Supersymmetric fermions on a graph of six sites and seven bonds

Spinless fermions may not occupy both ends of a bond, and the bonds are 1–2, 1–3, 2–4, 3–4, 3–5, 4–5, 5–6. Pᵢ projects on the states with all neighbours of i empty, and H = Σᵢ λᵢ²Pᵢ + Σ λᵢλⱼ(Pᵢc†ᵢcⱼPⱼ + h.c.), the second sum over bonds. Find the lowest eigenvalue E₀, and the particle numbers N at which it occurs, for
  (a) λ = (3, 3, 2, 2, 2, 1)
  (b) λ = (1, 1, 3, 3, 3, 1)
  (c) λ = (1, 1, 3, 3, 3, 2)
  (d) λ = (1, 1, 3, 3, 2, 2)

(a) Q = Σ λᵢcᵢPᵢ has Q² = 0 and QQ† + Q†Q = H. So H ≥ 0, and Q pairs every state of positive energy with one of the other parity. Counting configurations by N gives Witten's index 1 − 6 + 8 − 2 = 1, so E₀ = 0. With kets listing the occupied sites, created in ascending order, Q|i⟩ = λᵢ|∅⟩ and
  Q|14⟩ = −2|1⟩ + 3|4⟩; Q|15⟩ = −2|1⟩ + 3|5⟩; Q|16⟩ = −|1⟩ + 3|6⟩; Q|23⟩ = −2|2⟩ + 3|3⟩; Q|25⟩ = −2|2⟩ + 3|5⟩; Q|26⟩ = −|2⟩ + 3|6⟩; Q|36⟩ = −|3⟩ + 2|6⟩; Q|46⟩ = −|4⟩ + 2|6⟩
  Q|146⟩ = |14⟩ − 2|16⟩ + 3|46⟩; Q|236⟩ = |23⟩ − 2|26⟩ + 3|36⟩
On N = 1 to 3, Q has the ranks 1, 5, 2, whatever the λ, as rescaling each ket by the product of its λᵢ shows. A sector has as many zero-energy states as configurations, minus the ranks of Q into it and out of it. At N = 2 the number of zero-energy states is 8 − 5 − 2 = 1, namely 2|14⟩ − 7|15⟩ + 10|16⟩ − 2|23⟩ + 7|25⟩ − 10|26⟩ − 6|36⟩ + 6|46⟩. On that state Q gives the coefficients −4 + 14 − 10 on |1⟩, 4 − 14 + 10 on |2⟩, −6 + 6 on |3⟩, 6 − 6 on |4⟩, −21 + 21 on |5⟩, 30 − 30 − 12 + 12 on |6⟩, and Q† gives 2 − 20 + 18 on |146⟩, −2 + 20 − 18 on |236⟩. All these sums vanish. So E₀ = 0, and it occurs only at N = 2.

(b) Now
  Q|14⟩ = −3|1⟩ + |4⟩; Q|15⟩ = −3|1⟩ + |5⟩; Q|16⟩ = −|1⟩ + |6⟩; Q|23⟩ = −3|2⟩ + |3⟩; Q|25⟩ = −3|2⟩ + |5⟩; Q|26⟩ = −|2⟩ + |6⟩; Q|36⟩ = −|3⟩ + 3|6⟩; Q|46⟩ = −|4⟩ + 3|6⟩
  Q|146⟩ = |14⟩ − 3|16⟩ + |46⟩; Q|236⟩ = |23⟩ − 3|26⟩ + |36⟩
On N = 1 to 3, Q has the ranks 1, 5, 2. At N = 2 the number of zero-energy states is 8 − 5 − 2 = 1, namely 9|14⟩ − 11|15⟩ + 6|16⟩ − 9|23⟩ + 11|25⟩ − 6|26⟩ − 9|36⟩ + 9|46⟩. On that state Q gives the coefficients −27 + 33 − 6 on |1⟩, 27 − 33 + 6 on |2⟩, −9 + 9 on |3⟩, 9 − 9 on |4⟩, −11 + 11 on |5⟩, 6 − 6 − 27 + 27 on |6⟩, and Q† gives 9 − 18 + 9 on |146⟩, −9 + 18 − 9 on |236⟩. All these sums vanish. So E₀ = 0, and it occurs only at N = 2.

(c) Now
  Q|14⟩ = −3|1⟩ + |4⟩; Q|15⟩ = −3|1⟩ + |5⟩; Q|16⟩ = −2|1⟩ + |6⟩; Q|23⟩ = −3|2⟩ + |3⟩; Q|25⟩ = −3|2⟩ + |5⟩; Q|26⟩ = −2|2⟩ + |6⟩; Q|36⟩ = −2|3⟩ + 3|6⟩; Q|46⟩ = −2|4⟩ + 3|6⟩
  Q|146⟩ = 2|14⟩ − 3|16⟩ + |46⟩; Q|236⟩ = 2|23⟩ − 3|26⟩ + |36⟩
On N = 1 to 3, Q has the ranks 1, 5, 2. At N = 2 the number of zero-energy states is 8 − 5 − 2 = 1, namely 18|14⟩ − 28|15⟩ + 15|16⟩ − 18|23⟩ + 28|25⟩ − 15|26⟩ − 9|36⟩ + 9|46⟩. On that state Q gives the coefficients −54 + 84 − 30 on |1⟩, 54 − 84 + 30 on |2⟩, −18 + 18 on |3⟩, 18 − 18 on |4⟩, −28 + 28 on |5⟩, 15 − 15 − 27 + 27 on |6⟩, and Q† gives 36 − 45 + 9 on |146⟩, −36 + 45 − 9 on |236⟩. All these sums vanish. So E₀ = 0, and it occurs only at N = 2.

(d) Now
  Q|14⟩ = −3|1⟩ + |4⟩; Q|15⟩ = −2|1⟩ + |5⟩; Q|16⟩ = −2|1⟩ + |6⟩; Q|23⟩ = −3|2⟩ + |3⟩; Q|25⟩ = −2|2⟩ + |5⟩; Q|26⟩ = −2|2⟩ + |6⟩; Q|36⟩ = −2|3⟩ + 3|6⟩; Q|46⟩ = −2|4⟩ + 3|6⟩
  Q|146⟩ = 2|14⟩ − 3|16⟩ + |46⟩; Q|236⟩ = 2|23⟩ − 3|26⟩ + |36⟩
On N = 1 to 3, Q has the ranks 1, 5, 2. At N = 2 the number of zero-energy states is 8 − 5 − 2 = 1, namely 6|14⟩ − 14|15⟩ + 5|16⟩ − 6|23⟩ + 14|25⟩ − 5|26⟩ − 3|36⟩ + 3|46⟩. On that state Q gives the coefficients −18 + 28 − 10 on |1⟩, 18 − 28 + 10 on |2⟩, −6 + 6 on |3⟩, 6 − 6 on |4⟩, −14 + 14 on |5⟩, 5 − 5 − 9 + 9 on |6⟩, and Q† gives 12 − 15 + 3 on |146⟩, −12 + 15 − 3 on |236⟩. All these sums vanish. So E₀ = 0, and it occurs only at N = 2.